One electron on the bare nuclei of C₃H₉BO₂ (SMILES CCCB(O)O)

The 15 nuclei of C₃H₉BO₂ are fixed by this idealized Z-matrix, in bohr and degrees:
C1
C2 C1 2.9
C3 C2 2.9 C1 111
B4 C3 3 C2 111 C1 180
O5 B4 2.75 C3 120 C2 65
O6 B4 2.75 C3 120 C2 −120
H7 C1 2.1 C2 110 C3 60
H8 C1 2.1 C2 110 C3 −60
H9 C1 2.1 C2 110 C3 180
H10 C2 2.1 C1 109 H7 −60
H11 C2 2.1 C1 109 H7 180
H12 C3 2.1 C2 110 C1 60
H13 C3 2.1 C2 110 C1 −60
H14 O5 1.85 B4 105 C3 −90
H15 O6 1.85 B4 105 C3 90
One nonrelativistic electron in ℝ³ has H = −½Δ − Σ Zᵢ/rᵢ in atomic units. We enclose the deepest levels of this ion, C₃H₉BO₂⁴⁷⁺.

Bounds are rounded outwards (lower ones down, upper ones up). Percentages come from the printed numbers.

Near a nucleus Z, the other 14 attract by Φ + U₁ + U₂ + …, where the multipole Uₗ has the angular mean square (Mₗrˡ)²/(2l+1), so M₁ is the field. Its 1s level should be near e = −Z²/2 − Φ. Distances are shown rounded, but all sums use them unrounded.
C1: Φ = 6/2.9 + 6/4.78 + 5/7.45 + 8/8.76 + 8/9.41 + 3×1/2.1 + 2×1/4.10 + 2×1/5.25 + 1/8.74 + 1/9.52 ≈ 8.276, so e ≈ −26.276. The fields, 0.71 from C2, 0.26 from C3, 0.23 from H7, 0.23 from H8 and 10 more, combine to M₁ = 1.16; M₂ = 0.227 and M₃ = 0.184.
C2: Φ = 2×6/2.9 + 5/4.86 + 8/6.07 + 8/6.98 + 5×1/4.12 + 2×1/2.1 + 1/5.93 + 1/7.04 ≈ 10.106, so e ≈ −28.106. The fields, 0.71 from C1, 0.71 from C3, 0.23 from H10, 0.23 from H11 and 10 more, combine to M₁ = 0.840; M₂ = 0.270 and M₃ = 0.206.
C3: Φ = 6/4.78 + 6/2.9 + 5/3 + 2×8/4.98 + 2×1/5.25 + 1/6.60 + 2×1/4.10 + 2×1/2.1 + 2×1/5.68 ≈ 10.528, so e ≈ −28.528. The fields, 0.71 from C2, 0.56 from B4, 0.32 from O5, 0.32 from O6 and 10 more, combine to M₁ = 0.879; M₂ = 0.242 and M₃ = 0.198.
B4: Φ = 6/7.45 + 6/4.86 + 6/3 + 2×8/2.75 + 2×1/8.03 + 1/8.97 + 2×1/5.28 + 2×1/4.17 + 2×1/3.69 ≈ 11.618, so e ≈ −24.118. The fields, 1.1 from O5, 1.1 from O6, 0.67 from C3, 0.25 from C2 and 10 more, combine to M₁ = 0.208; M₂ = 0.537 and M₃ = 0.295.
O5: Φ = 6/8.76 + 6/6.07 + 6/4.98 + 5/2.75 + 8/4.76 + 1/9.07 + 1/9.85 + 1/9.99 + 1/5.46 + 1/6.68 + 1/6.67 + 1/5.45 + 1/1.85 + 1/5.55 ≈ 8.076, so e ≈ −40.076. The fields, 0.66 from B4, 0.35 from O6, 0.29 from H14, 0.24 from C3 and 10 more, combine to M₁ = 1.43; M₂ = 0.280 and M₃ = 0.150.
O6: Φ = 6/9.41 + 6/6.98 + 6/4.98 + 5/2.75 + 8/4.76 + 1/10.2 + 1/9.50 + 1/11.0 + 1/7.78 + 1/6.81 + 1/5.05 + 1/6.30 + 1/5.55 + 1/1.85 ≈ 7.848, so e ≈ −39.848. The fields, 0.66 from B4, 0.35 from O5, 0.29 from H15, 0.24 from C3 and 10 more, combine to M₁ = 1.42; M₂ = 0.295 and M₃ = 0.152.

Cutting space into disjoint balls and their exterior, with Neumann conditions, lowers every level. For a nucleus alone in a ball of radius d, the slopes of hydrogen's regular s and p solutions at Zd give floors, in units of Z²: O (d = 1.1) has its first two levels above −0.501×64 and −0.151×64; C (d = 0.9) has its first two levels above −0.504×36 and −0.183×36; B (d = 0.9) has its first two levels above −0.514×25 and −0.198×25; H (d = 0.6) has no level under −2.557. In B4's ball the others attract by at most Σ Z/(distance − 0.9) ≈ 6/6.55 + 6/3.96 + 6/2.1 + 2×8/1.85 + 2×1/7.13 + 1/8.07 + 2×1/4.38 + 2×1/3.27 + 2×1/2.79, which rounds up to 16.2. The exterior's potential is harmonic, so it is lowest on some ball's surface. For each ball, here are that attraction, the floors under its first two levels, and the floor under the potential on its surface.
ball | others | first | second | surface
C1 | 11.1 | −29.3 | −17.7 | −17.8
C2 | 13.8 | −32.0 | −20.4 | −20.5
C3 | 14.2 | −32.4 | −20.8 | −20.9
B4 | 16.2 | −29.1 | −21.2 | −21.8
O5 | 11.5 | −43.6 | −21.2 | −18.8
O6 | 11.2 | −43.3 | −20.9 | −18.5
H14 (the worst H) | 14.0 | −16.6 | – | −15.7
So at most 6 levels lie under ρ = −21.8, set by B4's surface, and the ground energy is at least −43.6, against −1152 for the united atom.

With that count, Temple's lower bound lies about σ²/(−21.8 − e) under the energy of a trial function with variance σ². A plain 1s has σ² ≈ M₁²/Z² + 9M₂²/2Z⁴ + 45M₃²/Z⁶. The factor 1 + Σ Uₗ(1/(lZ²) + r/((l+1)Z)), over l ≤ L, cancels those multipoles and gains about 9M₁²/4Z⁴ + 15M₂²/2Z⁶ + 525M₃²/8Z⁸.
C1: σ² ≈ 1.16²/36 + 0.227²/288 + 0.184²/1037 ≈ 0.038, and with every remainder bounded it is at most 0.039, costing 0.039/4.48 = 0.0087. Polarizing gains 0.0023 + 8.3×10⁻⁶ + 1.3×10⁻⁶, and leaves σ² ≤ 0.00041, 0.00011, 6.1×10⁻⁵ for L = 1, 2, 3.
C2: σ² ≈ 0.840²/36 + 0.270²/288 + 0.206²/1037 ≈ 0.020, and with every remainder bounded it is at most 0.021, costing 0.021/6.31 = 0.0033. Polarizing gains 0.0012 + 1.2×10⁻⁵ + 1.7×10⁻⁶, and leaves σ² ≤ 0.00036, 7.2×10⁻⁵, 2.1×10⁻⁵ for L = 1, 2, 3.
C3: σ² ≈ 0.879²/36 + 0.242²/288 + 0.198²/1037 ≈ 0.022, and with every remainder bounded it is at most 0.022, costing 0.022/6.73 = 0.0033. Polarizing gains 0.0013 + 9.4×10⁻⁶ + 1.5×10⁻⁶, and leaves σ² ≤ 0.00028, 7.0×10⁻⁵, 2.2×10⁻⁵ for L = 1, 2, 3.
B4: σ² ≈ 0.208²/25 + 0.537²/139 + 0.295²/347 ≈ 0.0041, and with every remainder bounded it is at most 0.0043, costing 0.0043/2.32 = 0.0019. Polarizing gains 0.00016 + 0.00014 + 1.5×10⁻⁵, and leaves σ² ≤ 0.0025, 0.00035, 4.5×10⁻⁵ for L = 1, 2, 3.
O5: σ² ≈ 1.43²/64 + 0.280²/910 + 0.150²/5825 ≈ 0.032, and with every remainder bounded it is at most 0.032, costing 0.032/18.3 = 0.0017. Polarizing gains 0.0011 + 2.2×10⁻⁶ + 8.8×10⁻⁸, and leaves σ² ≤ 0.00013, 1.5×10⁻⁵, 1.1×10⁻⁵ for L = 1, 2, 3.
O6: σ² ≈ 1.42²/64 + 0.295²/910 + 0.152²/5825 ≈ 0.032, and with every remainder bounded it is at most 0.032, costing 0.032/18.0 = 0.0018. Polarizing gains 0.0011 + 2.5×10⁻⁶ + 9.0×10⁻⁸, and leaves σ² ≤ 0.00015, 1.5×10⁻⁵, 1.1×10⁻⁵ for L = 1, 2, 3.

Lehmann's method treats the 6 functions together: if (H−λ)(H−ρ) is negative on the span of m of them, m levels lie between λ and ρ. Terms between sites are bounded by Cauchy–Schwarz. This and Ritz's upper bounds take 0.9 s of interval arithmetic. The table has each level's enclosure without polarization, its widths before rounding as L grows, and the best enclosure.
level | near | L=0 | widths at L=1, 2, 3 | best | width/Φ
1 | O5 | [−40.0779, −40.0761] | 7×10⁻⁶, 7×10⁻⁷, 5×10⁻⁷ | [−40.0772343, −40.0772337] | 7×10⁻⁶%
2 | O6 | [−39.8496, −39.8477] | 8×10⁻⁶, 8×10⁻⁷, 5×10⁻⁷ | [−39.8489123, −39.8489117] | 8×10⁻⁶%
3 | C3 | [−28.5312, −28.5278] | 4×10⁻⁵, 1×10⁻⁵, 3×10⁻⁶ | [−28.529201, −28.529196] | 5×10⁻⁵%
4 | C2 | [−28.1090, −28.1057] | 6×10⁻⁵, 1×10⁻⁵, 4×10⁻⁶ | [−28.107016, −28.107011] | 5×10⁻⁵%
5 | C1 | [−26.2847, −26.2761] | 9×10⁻⁵, 2×10⁻⁵, 1×10⁻⁵ | [−26.27853, −26.27851] | 0.0002%
6 | B4 | [−24.1200, −24.1181] | 0.001, 0.0002, 2×10⁻⁵ | [−24.11844, −24.11841] | 0.0003%

The O levels spread over at least 0.228, from O5 up to O6. The C levels spread over at least 2.25, from C3 up to C1. To more digits C1's e is in [−26.2761471, −26.2761470], so level 5 lies between 0.00236 and 0.00239 below it. The balls' −43.6 was 8.8% too low.